Relaxation rate of a birth–death process with cooperative self-activation

A count n = 0, 1, 2, … rises by one at rate b(n) = 4 + 4n²/(n² + 25) (inflow + cooperative self-activation) and falls by one at rate d(n) = 0.02n(n − 1)(n − 2) + 4n/(n² + 16) (three-body loss + substrate-inhibited removal). Bound the generator's gap Δ, with no cut-off on n.

Bounds are rounded outwards (lower ones down, upper ones up), and the constant B in Hardy's inequality is rounded up. Percentages come from the printed bounds.

For any observable f, the differences f(n+1) − f(n) decay under a tridiagonal matrix whose row n is −d(n), a(n) = b(n) + d(n+1), −b(n+1). Constants drop out, so its lowest level is Δ. A positive trial vector with successive ratios v(n) gives Chen's Barta-type bound Δ ≥ inf κ(n), κ = a(n) − d(n)/v(n−1) − b(n+1)v(n).
With v = 1, κ runs 18/221, −0.233, −0.307, −0.122, 0.269, 0.813, …. Its least value is at n = 2, and gives no bound.

From π(n+1)/π(n) = b(n)/d(n+1), the equilibrium π runs 3.6×10⁻⁶, 0.000062, 0.00064, 0.0049, 0.025, 0.083, 0.174, 0.239, 0.223, 0.147, 0.070, 0.025, 0.0069, …, with median 7. Hardy's inequality gives Δ ≥ 1/(4B), where B is the largest product of a tail's probability and the resistance Σ1/(πb) between it and the median. From the unrounded π, the largest on each side are 0.114 × 2.91 for n ≤ 5 and 0.251 × 1.28 for n ≥ 9. So Δ ≥ 1/(4 × 0.332) ≥ 0.753.

To force κ ≥ x, take p(n) = b(n+1)v(n) from the pivots p(n) = a(n) − x − b(n)d(n)/p(n−1). Long values of b, d and a are shown to five digits, but used unrounded:
n | b | d | a | p at x = 1.94, rounded down | at 1.96, up
0 | 4 | 0 | 72/17 | 2.29 | 2.28
1 | 54/13 | 4/17 | 296/65 | 2.18 | 2.17
2 | 132/29 | 0.4 | 747/145 | 2.37 | 2.36
3 | 86/17 | 0.6 | 5133/850 | 2.81 | 2.8
4 | 228/41 | 0.98 | 1486/205 | 3.36 | 3.35
5 | 6 | 346/205 | 576/65 | 3.9 | 3.88
6 | 388/61 | 186/65 | 10.991 | 4.38 | 4.35
7 | 246/37 | 301/65 | 13.769 | 4.79 | 4.74
8 | 612/89 | 7.12 | 17.328 | 5.16 | 5.04
9 | 374/53 | 10.451 | 21.801 | 5.56 | 5.21
10 | 7.2 | 2138/145 | 3743/137 | 6.28 | 4.99
11 | 534/73 | 20.121 | 34.015 | 8.63 | 2.56
12 | 1252/169 | 26.7 | 42.009 | – | −37.2
As p(11) ≥ b(12), continue with v = 1. Then κ(12 + j) − 1.94 is at least a ratio of polynomials with no negative coefficient, so Δ ≥ 1.94. The pivot −37.2 shows that a finite block has a level at or below 1.96, so Δ ≤ 1.96.

The same two tests, with x optimized:
pivots kept | tail v | Δ ≥ | Δ ≤ | width over the best upper bound | seconds
2 | 1 | none | 3.40 | – | 0.6
4 | 1 | none | 2.72 | – | 0.6
6 | 1 | 0.638 | 2.43 | 92% | 0.5
9 | 1 | 1.79 | 2.09 | 15% | 0.6
11 | 1 | 1.9412 | 1.970 | 1.5% | 0.6
13 | 1 | 1.95066 | 1.95180 | 0.058% | 0.6
15 | 1 | 1.95094 | 1.95097 | 0.0015% | 0.6

So 1.95094 ≤ Δ ≤ 1.95097, a width of 0.0015% of the upper bound. Hardy reaches 39% of that bound. The test function n has ⟨b⟩/Var n ≈ 6.68/2.72, about 1.26 times that bound (uncertified).